The best shape of cluster for the Kondo lattice model on the zigzag ladder at n = 3/8

Spin-½ electrons move on an infinite one-dimensional lattice. Each site i also has a localized spin ½, labelled i′. The bonds are of two types:
  α (first neighbours): j–(j+1), with t = 1
  β (second neighbours): j–(j+2), with t = 0.5
Each site has four bonds.

  H = −Σ_bonds t T_ij + Σ_sites J_K S_i·S_i′,

with T_ij = Σ_σ (c†_iσ c_jσ + h.c.), n_i = n_i↑ + n_i↓ and S_i the spin at i. Here J_K = −4. There are n = 3/8 electrons per site, and e is the ground-state energy per site.

Which of these clusters of five sites gives the highest lower bound on e?
  (a) 0 1 3 5 7
  (b) 0 1 2 4 5
  (c) 0 1 2 3 5
  (d) 0 1 2 3 4

Bounds are rounded outwards (lower ones down, upper ones up). Gaps come from the printed numbers.

Averaging a ground state over the lattice's symmetries keeps its energy and gives equivalent terms equal means. So if a cluster operator h has the same total coefficient, for each type of term, as one cell of H − μ Σ n_i, then e − 0.375μ = ⟨h⟩, which is at least the lowest level λ of h over all sectors of particle number and Sᶻ. Each bound has its own best μ, and a cluster's means refer to a mixture of the lowest states of h with the right density. A cell has one α bond and one β bond, so with the sites numbered as listed, equal weights are:
cluster | bonds | shape | weight of a bond (α, β) | of a site
(a) | α 12, β 23 34 45 | path | 1, 1/3 | 1/5
(b) | α 12 23 45, β 13 34 | triangle, two dangling sites | 1/3, 1/2 | 1/5
(c) | α 12 23 34, β 13 24 45 | two triangles, one dangling site | 1/3, 1/3 | 1/5
(d) | α 12 23 34 45, β 13 24 35 | three triangles | 1/4, 1/3 | 1/5

Upper bounds come from trial states. Uncorrelated sites, filled at random so as to minimize just the on-site terms, have energy −0.375. A Fermi sea among frozen local spins (a net spin of 0.61 per site) gives e ≤ −1.1123. Matrix-product states of bond dimension 16, 40 and 100 give e ≤ −1.1905, −1.2025 and −1.2039. A gap is the distance from a lower bound to −1.2039, relative to the energy −0.375 + 1.2039 = 0.8289 gained over the uncorrelated sites.

Each bound is at its best μ. N lists the particle numbers in one optimal mixture, with uncertified probabilities.
cluster | equal weights | optimized weights | gap | N | seconds
(a) | −2.0021 | −1.4079 | 25% | 1 (0.125), 2 (0.875) | 4
(b) | −1.4139 | −1.3499 | 18% | 1 (0.125), 2 (0.875) | 4
(c) | −1.4843 | −1.3297 | 15% | 1 (0.125), 2 (0.875) | 4
(d) | −1.3711 | −1.3168 | 14% | 1 (0.125), 2 (0.875) | 2

Cluster (d) is best either way. Here a cluster with more bonds always gives the better optimized bound. Reweighting helps (a) most, by 0.5942.

The weights of (a), at μ = −3.26, round to
  h = −T_12 − 0.29 T_23 − 0.18 T_34 − 0.03 T_45 − 0.43 S_1·S_1′ − 1.38 S_2·S_2′ − 1.68 S_3·S_3′ − 0.51 S_4·S_4′ + 0.96 n_1 + 1.42 n_2 + 0.64 n_3 + 0.23 n_4 + 0.01 n_5.
With 0, 1, 2, … electrons the lowest levels are about 0.00, −0.183, −0.187, −0.183, −0.159, −0.01, 0.29, 0.83, 1.92, 4.01, 6.52. The proved minimum gives e ≥ −0.1870 − 3.26 × 0.375 = −1.4095. A separate certificate, not shown, has less rounded coefficients, and its own minimum over all particle numbers gives −1.4079.

The weights of (c), at μ = −2.9, round to
  h = −0.22 T_12 − 0.33 T_23 − 0.45 T_34 − 0.18 T_13 − 0.19 T_24 − 0.13 T_45 − 0.46 S_1·S_1′ − 1.09 S_2·S_2′ − 1.37 S_3·S_3′ − 1.08 S_4·S_4′ + 0.35 n_1 + 0.74 n_2 + 0.98 n_3 + 0.77 n_4 + 0.06 n_5.
The levels are about 0.00, −0.243, −0.242, −0.19, −0.11, 0.25, 0.79, 1.60, 2.78, 4.10, 5.80. The proved minimum gives e ≥ −0.2432 − 2.9 × 0.375 = −1.3307. A separate certificate with less rounded coefficients gives −1.3297.

For (d), at μ = −2.89, h is the sum over rows of the coefficient times the average of the operators.
operators | equal share | mean at equal shares (uncertified) | optimized coefficient, rounded
T_ij on α bonds, total −1:
  T_12, T_45 | 1/2 | 0.63 | −0.04
  T_23, T_34 | 1/2 | 0.88 | −0.96
T_ij on β bonds, total −0.5:
  T_13, T_35 | 2/3 | 0.65 | −0.58
  T_24 | 1/3 | 0.75 | 0.08
S_i·S_i′, total −4:
  S_1·S_1′, S_5·S_5′ | 2/5 | 0.05 | −0.77
  S_2·S_2′, S_4·S_4′ | 2/5 | 0.08 | −0.82
  S_3·S_3′ | 1/5 | 0.08 | −2.41
n_i, total 2.89:
  n_1, n_5 | 2/5 | 0.24 | 0.51
  n_2, n_4 | 2/5 | 0.43 | 0.7
  n_3 | 1/5 | 0.52 | 1.68
The levels are about 0.00, −0.231, −0.233, −0.07, 0.11, 0.40, 0.73, 1.12, 1.55, 3.20, 5.78. The proved minimum gives e ≥ −0.2333 − 2.89 × 0.375 ≥ −1.3171. A separate certificate with less rounded coefficients gives −1.3168. Equal weights let ⟨n_3⟩ exceed ⟨n_1⟩ by 0.28, and the optimum brings both to about 0.38.

The gap 0.1129 of (d) splits among the terms of H by the difference of their uncertified means:
term | coefficient per site | mean in the bound | in the best trial state | part of the gap
T_ij on α bonds | −1 | 0.7064 | 0.6606 | 0.046
T_ij on β bonds | −0.5 | 0.6602 | 0.5025 | 0.079
S_i·S_i′ | −4 | 0.0701 | 0.0730 | −0.012

Two shapes can share H, each adding its own λ. Pairing (d) with (c) gains nothing at this precision. No other pair was tried.

Result: −1.3168 ≤ e ≤ −1.2039, a gap of 14%. The lower bound comes from the separate certificate for cluster (d). The best mean-field energy found, −1.1123, is too high by 0.0916 to 0.2045.

With J_K tripled, the optimized bounds become (a) −2.1414, (b) −2.0428, (c) −1.9962 and (d) −1.9703, so the lead is unchanged.